Density-matrix bounds for the nitromethane radical anion (CH₃NO₂⁻) as the C–N bond stretches, (9e, 7o)

The model geometry is Cs, with these bond lengths in Å: C–N 1.45; each N–O 1.29; C–H1, C–H2 1.10; C–H3 1.11. Angles: O1–N–C 114°, H3–C–N 111°, H1–C–N 110°. Dihedrals: H3–C–N–O1 −75°, H1–C–N–O1 45°, H2–C–N–O1 165°. From there C–N is set to r = 1.2, 1.45, 1.7, 2.1, 2.5, 2.9 and 3.6 Å, the pieces moving rigidly. At each point H is the Coulomb Hamiltonian of 9 electrons in the 7 natural orbitals of a ²A′ CASSCF/cc-pVDZ solution, with 12 inner orbitals (7 a′, 5 a″) kept full. This finite model is defined by its integrals in double precision, and its lower bounds say nothing about the continuum.

Orbitals at 1.45 Å (Cs labels; main atomic weights):
1 (a″): nonbonding; O 2p 97%
2 (a′): π(N–O); O 2p 58%, N 2p 38%
3 (a′): σ(C–H3); C 2p 36%, H3 1s 35%
4 (a′): σ(C–N); C 2p 45%, N 2p 30%
5 (a′): π*(N–O); N 2p 50%, O 2p 40%
6 (a′): σ*(C–N, C–H3); C 2p 26%, C 2s 23%, N 2p 23%
7 (a′): σ*(C–N, C–H3); C 2p 46%, H3 1s 35%

E(r) is H's lowest doublet eigenvalue, in millihartree (mEh) from −243.647 hartree. The correlation energy will mean its depth below Φ, the high-spin determinant of these orbitals with most weight in that state. How do the lower bounds hold up along this path, and what do they prove about its shape?

Energy bounds are rounded outwards (lower ones down, upper ones up). The gaps and percentages that follow come from the printed numbers, and are rounded up where marked ≤.

⟨H⟩ is linear in the one- and two-electron density matrices (the moments), so its minimum under conditions that every state obeys is a lower bound, here certified in interval arithmetic. The minimizing moments are called the optimum. With annihilators a, occupations n = a†a and their total N, ⟨B†B⟩ ≥ 0 for any linear combination B of monomials aa (D), a†a† (Q) or a†a (G). For aaa (T1) or a†aa (T2), the three-electron terms cancel in ⟨B†B + BB†⟩ ≥ 0. With S_z = S = 1/2, the sum rules are ⟨X(N↑ − 5)⟩ = ⟨X(N↓ − 4)⟩ = ⟨XS₊⟩ = 0 for X = 1 or a†a.

Full CI gives the trial state Ψ (²A′), which is numerically exact, so the gaps below are the lower bounds' own slack.
r | natural occupations | weight of Φ | correlation energy | E ≤
1.2 Å | 2.00 2.00 1.99 1.98 1.00 0.02 0.01 | 0.98 | 36.4 | 26.792
1.45 Å | 2.00 2.00 1.98 1.98 1.00 0.02 0.02 | 0.98 | 42.8 | −42.837
1.7 Å | 2.00 2.00 1.98 1.95 1.00 0.05 0.02 | 0.96 | 51.9 | −26.079
2.1 Å | 1.98 1.98 1.97 1.93 1.01 0.11 0.02 | 0.91 | 74.1 | −0.083
2.5 Å | 1.99 1.98 1.98 1.93 1.00 0.09 0.02 | 0.94 | 62.0 | −10.703
2.9 Å | 2.00 1.98 1.98 1.94 1.00 0.09 0.02 | 0.94 | 60.8 | −15.899
3.6 Å | 2.00 1.98 1.98 1.94 1.00 0.09 0.02 | 0.95 | 60.1 | −17.467

Lower bounds, with each gap as a share of the correlation energy:
r | DQ | DQG | DQG+T1 | DQG+T1+T2
1.2 Å | −32.2 (162%) | 24.47 (6.4%) | 26.438 (0.97%) | 26.773 (0.052%)
1.45 Å | −109.0 (155%) | −45.26 (5.7%) | −43.292 (1.1%) | −42.864 (0.063%)
1.7 Å | −107.5 (157%) | −28.31 (4.3%) | −26.659 (1.1%) | −26.118 (0.075%)
2.1 Å | −157.3 (212%) | −2.48 (3.2%) | −0.867 (1.1%) | −0.118 (0.047%)
2.5 Å | −64.1 (86%) | −11.842 (1.8%) | −11.105 (0.65%) | −10.708 (0.0081%)
2.9 Å | −71.0 (91%) | −16.455 (0.91%) | −16.043 (0.24%) | −15.901 (≤ 0.0033%)
3.6 Å | −121.5 (173%) | −17.749 (0.47%) | −17.496 (0.048%) | −17.468 (≤ 0.0017%)
mean seconds | 1.2 | 1.9 | 3.2 | 24

Next is the DQG optimum, uncertified. An eigenvalue is the least value of a condition's mean square over B with coefficients of norm 1 (– if above −10⁻⁵).
r | DQG gap | largest difference from Ψ's occupations | T1 eigenvalue | T2 eigenvalue | gap closed by T1
1.2 Å | 2.322 | 0.0013 | −0.0022 | −0.0034 | 85%
1.45 Å | 2.423 | 0.0023 | −0.0025 | −0.0040 | 81%
1.7 Å | 2.231 | 0.0022 | −0.0027 | −0.0042 | 74%
2.1 Å | 2.397 | 0.0026 | −0.0041 | −0.0058 | 67%
2.5 Å | 1.139 | 0.0023 | −0.0021 | −0.0042 | 65%
2.9 Å | 0.556 | 0.0021 | −0.0017 | −0.0034 | 74%
3.6 Å | 0.282 | 0.0025 | −0.0015 | −0.0056 | 90%

At 1.45 Å, where the DQG gap is largest in mEh, Ψ has the leading weights |2222100⟩ 0.976, |2211111⟩ 0.0037, |2202120⟩ 0.0026 (digits are occupations of that point's natural orbitals, in order). The DQG optimum violates T1, for example on orbitals 4 [σ(C–N)] and 6, 7 [σ*(C–N, C–H3)]. Take B₁ = a₇↓a₇↑a₄↓ and B₂ = a₇↑a₆↓a₄↓ (braces are anticommutators).
rounded mean of | Ψ | DQG
{B₁†, B₁} = n₄↓n₇↑n₇↓ + (1−n₄↓)(1−n₇↑)(1−n₇↓) = 1 − n₄↓ − n₇↑ − n₇↓ + n₄↓n₇↑ + n₄↓n₇↓ + n₇↑n₇↓ | 0.0063 | 0.0046
{B₂†, B₂} = n₄↓n₆↓n₇↑ + (1−n₄↓)(1−n₆↓)(1−n₇↑) | 0.0044 | 0.0024
{B₁†, B₂} = −[n₄↓n₇↑ − (1−n₄↓)(1−n₇↑)]a†₇↓a₆↓ = (1 − n₄↓ − n₇↑)a†₇↓a₆↓ | −0.0042 | −0.0040
In the last column the cross term's size exceeds the Cauchy–Schwarz limit √(0.0046×0.0024) = 0.0033. For B = B₁ + B₂, ⟨B†B + BB†⟩ = 0.0046 + 0.0024 − 2×0.0040 = −0.0010, against 0.0023 in Ψ. Alone, this 2×2 block gives E ≥ −45.24, closing 0.8% of the gap.

That optimum also violates T2, for example on orbitals 3 [σ(C–H3)], 4 [σ(C–N)] and 6, 7 [σ*(C–N, C–H3)]. Take B₁ = a†₄↑a₇↓a₃↓ and B₂ = a†₄↑a₆↓a₄↓.
rounded mean of | Ψ | DQG
{B₁†, B₁} = n₃↓(1−n₄↑)n₇↓ + (1−n₃↓)n₄↑(1−n₇↓) = n₄↑ − n₃↓n₄↑ + n₃↓n₇↓ − n₄↑n₇↓ | 0.0074 | 0.0086
{B₂†, B₂} = (1−n₄↑)n₄↓n₆↓ + n₄↑(1−n₄↓)(1−n₆↓) | 0.0041 | 0.0021
{B₁†, B₂} = [(1−n₄↑) + n₄↑]a†₃↓a†₇↓a₆↓a₄↓ = a†₃↓a†₇↓a₆↓a₄↓ | −0.0047 | −0.0048
In the last column the cross term's size exceeds the Cauchy–Schwarz limit √(0.0086×0.0021) = 0.0042. For B = B₁ + 2B₂, ⟨B†B + BB†⟩ = 0.0086 + 4×0.0021 − 4×0.0048 = −0.0022, against 0.0050 in Ψ. Alone, this 2×2 block gives E ≥ −45.24, closing 0.8% of the gap.

At 3.6 Å, Ψ has the leading weights |2222100⟩ 0.946, |2220120⟩ 0.031, |2022120⟩ 0.0094. The DQG optimum violates T1, for example on orbitals 3 [σ(C–H3)], 5 [on C] and 7 [σ*(C–H3)]. Take B₁ = a₅↑a₃↓a₃↑ and B₂ = a₇↑a₅↓a₃↑.
rounded mean of | Ψ | DQG
{B₁†, B₁} = n₃↑n₃↓n₅↑ + (1−n₃↑)(1−n₃↓)(1−n₅↑) = 1 − n₃↑ − n₃↓ − n₅↑ + n₃↑n₃↓ + n₃↑n₅↑ + n₃↓n₅↑ | 0.9889 | 0.9889
{B₂†, B₂} = n₃↑n₅↓n₇↑ + (1−n₃↑)(1−n₅↓)(1−n₇↑) | 0.0009 | 0.0001
{B₁†, B₂} = [n₃↑ + (1−n₃↑)]a†₃↓a†₅↑a₇↑a₅↓ = a†₃↓a†₅↑a₇↑a₅↓ | 0.0269 | 0.0277
In the last column the cross term's size exceeds the Cauchy–Schwarz limit √(0.9889×0.0001) = 0.0099. For B = B₁ − 23B₂, ⟨B†B + BB†⟩ = 0.9889 + 529×0.0001 − 46×0.0277 = −0.2324, against 0.2276 in Ψ. Alone, this 2×2 block, the better of two tried, gives E ≥ −17.727, closing 7.8% of the gap.

One point's lower bound and another's upper bound enclose E(3.6 Å) − E(1.45 Å), which the trial energies put at 25.37.
conditions | at least | at most | width over that
DQG | −17.749 − (−42.837) = 25.088 | −17.467 − (−45.26) = 27.793 | 11%
DQG+T1 | −17.496 − (−42.837) = 25.341 | −17.467 − (−43.292) = 25.825 | 1.9%
DQG+T1+T2 | −17.468 − (−42.837) = 25.369 | −17.467 − (−42.864) = 25.397 | 0.11%
DQG proves that 1.45 Å is the lowest of these points in this orbital space, whereas DQ cannot rule out 1.7 Å, 2.1 Å, 2.5 Å, 2.9 Å or 3.6 Å.